The quadrupole moment Θ_xx of 3,4-dimethylenepyrrole from energy bounds alone

3,4-Dimethylenepyrrole, C₆H₇N, is the planar ring NH–CH–C(CH₂)–C(CH₂)–CH, numbered 1 to 5 in that order, with C6 on C3 and C7 on C4. The ring atoms lie on a circle in the yz plane, with z pointing from its centre to N1 and numbers increasing from +z towards +y, and outside bonds are radial (120° angles within substituents). Its bonds, and their symmetric copies, are N1–C2 = 1.35, C2–C3 = 1.44, C3–C4 = 1.51, C3–C6 = 1.36, N–H = 1.01 and C–H = 1.09 Å. Ĥ is the Coulomb Hamiltonian of 8 π electrons (42 more are frozen) in 7 orbitals: π₁² π₂² π₃² π₄² of Hartree–Fock (RHF) in cc-pVDZ, and the 3 virtual π combinations closest to the STO-3G space. Its rounded integrals define a finite-basis problem, not the continuum one. Energies are in mEh, with totals counted from E(RHF) = −285.624 Eh. The Fock levels are π₁ −580 (50% on N1), π₂ −407 (25% each on C3 and C4), π₃ −360, π₄ −199 (29% each on C2 and C5), π₅ 143 (24% each on C6 and C7), π₆ 327 (20% each on C2 and C5) and π₇ 425 (32% each on C3 and C4). Percentages are uncertified weights of orbitals on atoms and, below, of vectors in excitations i → a of the RHF determinant (only the largest are listed).

ψ is the lowest of 254 ¹A₁ states (in C₂v), and A is the quadrupole moment Θ_xx, ½Σq(3x² − r²) over all charges q, about the centre of nuclear charge (in ea₀²). Operators are projected on these states. Enclose ⟨A⟩ in ψ from the concavity of the lowest energy of Ĥ + λA, using a sharp floor under the second level and these trial states, found anew at each λ in fixed orbitals: configuration interaction truncated by excitation rank. Bounds are rounded outwards. Widths are taken from the printed bounds; other table entries, intermediate steps and diagnostics use unrounded values.

As exceptions, the worked example's bounds on ⟨A⟩, its δ, each λ* and ratios quoted in the text come from the printed numbers. The Ritz bound U is rounded up, and Temple's L down.

Shell by shell, RHF gives −35.050 (nuclei and frozen electrons) + 2×2.830 (π₁) + 2×2.615 (π₂) + 2×2.965 (π₃) + 2×4.517 (π₄) ≈ −9.20. A's spectrum lies between A₋ = −23.1 and A₊ = 9.1. With ψ as a trial state, the lowest ¹A₁ level of Ĥ + λ(A + 9.2) obeys E₀(λ) ≤ E₀(0) + λ(⟨A⟩ + 9.2). So ⟨A⟩ is enclosed by a Ritz bound U ≥ E₀(0) and Temple's L = E − σ²/(β − E) ≤ E₀(±λ), where E and σ are a trial state's mean energy and spread. β is the second level (at λ = 0, 34% π₄² → π₅²) rounded down, and is proved by an untimed Cholesky factorization after lifting the lowest state. λ is in mEh per ea₀².

CISDT (131 functions) has U = −84.5. At λ = 20, L = −101.54 − 76.871²/(140 + 101.54) ≈ −126.1, so ⟨A⟩ ≥ −9.2 + (−126.1 + 84.5)/20 ≈ −11.3. At λ = −20, L = −109.14 − 78.761²/(96 + 109.14) ≈ −139.4, so ⟨A⟩ ≤ −9.2 + (−84.5 + 139.4)/20 ≈ −6.4.
λ | E | σ | β | L | ⟨A⟩
−100 | −723.5 | 174 | −484 | −850.6 | ≤ −1.5
−50 | −238.7 | 61.2 | −23 | −256.0 | ≤ −5.7
−20 | −109.1 | 78.8 | 96 | −139.4 | ≤ −6.4
−10 | −91.3 | 85.5 | 118 | −126.2 | ≤ −5.0
−5 | −86.6 | 87.1 | 126 | −122.3 | ≤ −1.6
0 | −84.5 | 87.3 | 133 | −119.6 | –
5 | −85.1 | 86.3 | 137 | −118.7 | ≥ −16.1
10 | −88.2 | 84.1 | 140 | −119.2 | ≥ −12.7
20 | −101.5 | 76.9 | 140 | −126.1 | ≥ −11.3
50 | −196.3 | 51.5 | 100 | −205.3 | ≥ −11.7
100 | −517.4 | 83.1 | −101 | −534.1 | ≥ −13.7

Summed over excited states, the uncertified curvature −E₀″(0) is χ = 2×1.54²/426 (26% π₄ → π₇) + 2×1.95²/511 (12% π₃ → π₇) + 2×2.31²/530 (12% π₃ π₄ → π₅²) + 2×2.95²/598 (37% π₃ → π₇) + … ≈ 0.0971. If the uncertainty δ = U − L(0) = 35.1 and χ stayed constant, ±λ would give a width of 2δ/λ + χλ, which is least, 5.2, at λ* = √(70.2/0.0971) ≈ 27. Of the actual 4.9, rounding aside, about 47% comes from the errors of L, 41% from curvature and the rest from the error of U.

For each trial space, trying round λ in a range set by λ*, the excitation gap and A's spread, and with the width in units of 0.167, the distance from RHF's −9.196 to the uncertified true −9.029:
trial | dimension | ms each | δ | λ* | best λ tried | lower | upper | width
RHF | 1 | <0.1 | 470 | 98 | ±20 | A₋ | A₊ | 190
CISD | 49 | 0.4 | 38 | 28 | ±20 | −12.2 | −5.0 | 43
CISDT | 131 | 0.7 | 35 | 27 | ±20 | −11.3 | −6.4 | 29
CISDTQ | 218 | 2 | 0.96 | 4.4 | ±5 | −9.46 | −8.56 | 5.4
CISDTQ5 | 248 | 3 | 0.79 | 4.0 | ±5 | −9.42 | −8.62 | 4.8

From CISDT to CISDTQ5, δ shrinks 44-fold and the width 6.1-fold. Every interval contains the RHF value, −9.196, so the direction of the correlation shift is not decided. ⟨A⟩ is negative, as CISD is the first to prove. Of the uncertified shift, 0.167, changes of occupation (chiefly π₂ −0.050, π₃ −0.070, π₄ −0.162, π₅ +0.183 and π₆ +0.072) supply 0.266. The other −0.099 is off-diagonal, A_pq times the density matrix, with its largest terms from π₂–π₅ (2×1.91×(−0.0293) ≈ −0.11), π₃–π₄ (2×1.33×(−0.0253) ≈ −0.067) and π₁–π₅ (2×1.46×0.0166 ≈ 0.048).